Is there a gap in a qutrit chain with the moves 01 ↔ 10, 11 ↔ 12 and 21 ↔ 22?

Each site of an infinite chain has the states |0⟩, |1⟩, |2⟩, and H = Σhᵢ, where hᵢ acts on 2 consecutive sites as P₁ + P₂ + P₃ + P₄, with orthogonal projectors on
P₁: 2|01⟩ − 3|10⟩
P₂: |11⟩ − 2|12⟩
P₃: |21⟩ − |22⟩
P₄: the span of |02⟩, |20⟩
Bound Δ, the infimum of the positive spectrum over all finite defects and domain walls between zero-energy states.

All bounds are rounded outwards (lower ones down, upper ones up). The percentage width comes from the printed bounds, as does the percentage after “at least”, which is rounded down.

The moves conserve the count N(1) + N(2). Up to period 3, the repeating pattern on which no term acts is 0.

Upper bounds. H maps a finite defect in such patterns only to other shapes and positions of it, and any positive level among these is at least Δ (z is the Bloch phase per step, tried at ±1). A search of hundreds of defects for low levels gave this example:
- …000 1 000… only hops, in steps of 1. On it 13H = 13 − 6z − 6z⁻¹. At z = 1 this is 1/13.

On 3 sites, h₁+h₂ splits the strings on which it acts into connected classes:
001 010 100: [[4,−6,0], [−6,13,−6], [0,−6,9]]/13, eigenvalues 0, 7/13, 19/13
002 (and 1 more with this spectrum): 1
011 012 101 102 110 120: [[33,−26,−30,0,0,0], [−26,72,0,−30,0,0], [−30,0,65,0,−30,0], [0,−30,0,110,0,0], [0,0,−30,0,58,−26], [0,0,0,0,−26,117]]/65, characteristic polynomial (13x − 7)(x − 1)(13x − 19)(x − 2)(65x² − 130x + 4), eigenvalues (65 − √3965)/65, 7/13, 1, 19/13, …
020 (and 1 more with this spectrum): 2
021 022: [[3,−1], [−1,3]]/2, eigenvalues 1, 2
111 112 121 122: [[4,−4,−4,0], [−4,10,0,−4], [−4,0,13,−5], [0,−4,−5,13]]/10, characteristic polynomial 125x⁴ − 500x³ + 625x² − 250x + 2, eigenvalues 0.00817, 0.872, 1.13, 1.99
201 210 220: [[34,−12,0], [−12,31,−13], [0,−13,39]]/26, characteristic polynomial (x − 2)(13x² − 26x + 11), eigenvalues (13 − √26)/13, (13 + √26)/13, 2
211 212 221 222: [[7,−4,−5,0], [−4,13,0,−5], [−5,0,10,−5], [0,−5,−5,10]]/10, characteristic polynomial 40x⁴ − 160x³ + 200x² − 80x + 1, eigenvalues 0.0129, 0.840, 1.16, 1.99

Lower bounds. Let εₘ be the least nonzero level of m consecutive terms with open ends. Terms more than 1 apart commute, so their products are ≥ 0, and ‖h‖ ≤ 1. Squaring the block and adding its translates, as Knabe did, then gives Δ ≥ (mεₘ − 1)/(m − 1), which no length below makes positive. More flexibly, a semidefinite program makes Σᵢⱼhᵢhⱼ/(m − |i − j|) − γΣhᵢ/m + Y⊗1 − 1⊗Y ≥ 0 on the block, where Y acts on the excited states of m − 1 terms, within each class of strings that they connect. Over all translates Y cancels and only distant products are missing, so H² ≥ γH and Δ ≥ γ.
m | largest matrix | εₘ ≥ | in the class of | unknowns in Y | γ | seconds
2 | 6 | 0.00816 | 111 | 5 | fails (≈ −0.98) | 0.03
3 | 16 | 0.0176 | 1111 | 57 | 0.0418 | 0.1
4 | 40 | 0.0273 | 11111 | 386 | 0.0633 | 0.3
5 | 120 | 0.0278 | 000011 | 2878 | 0.0769230 | 4
6 | 336 | 0.0274 | 0000011 | – | not run | 0.3

What mattered at m = 4. Each version of that inequality is limited by a worst block state (uncertified), whose products at distance 0, 1, … add up to about the best γ, in units of its energy. With Y = 0 it has 15, 33, 35, 17% of its energy on successive terms, whereas Y forces equal shares.
version | % of its energy in the leading parts of h | products by distance | γ
Y = 0 | P₃: 51, P₂: 49 | 1.000, −1.306, 0.012, 0.005 | none
no products beyond distance 1 | P₃: 58, P₂: 42 | 1.0000, −0.9751 | 0.0248
full | P₃: 59, P₂: 41 | 1.0000, −0.9695, 0.0209, 0.0121 | 0.0633

So 0.0769230 ≤ Δ ≤ 1/13, a width of under 0.001% of the upper bound. The level ε₆ ≤ 0.0275, with <1, 1, 2, 9, 51, 37% of its energy on successive terms, lies at least 64% below Δ: the ends put it inside the bulk gap.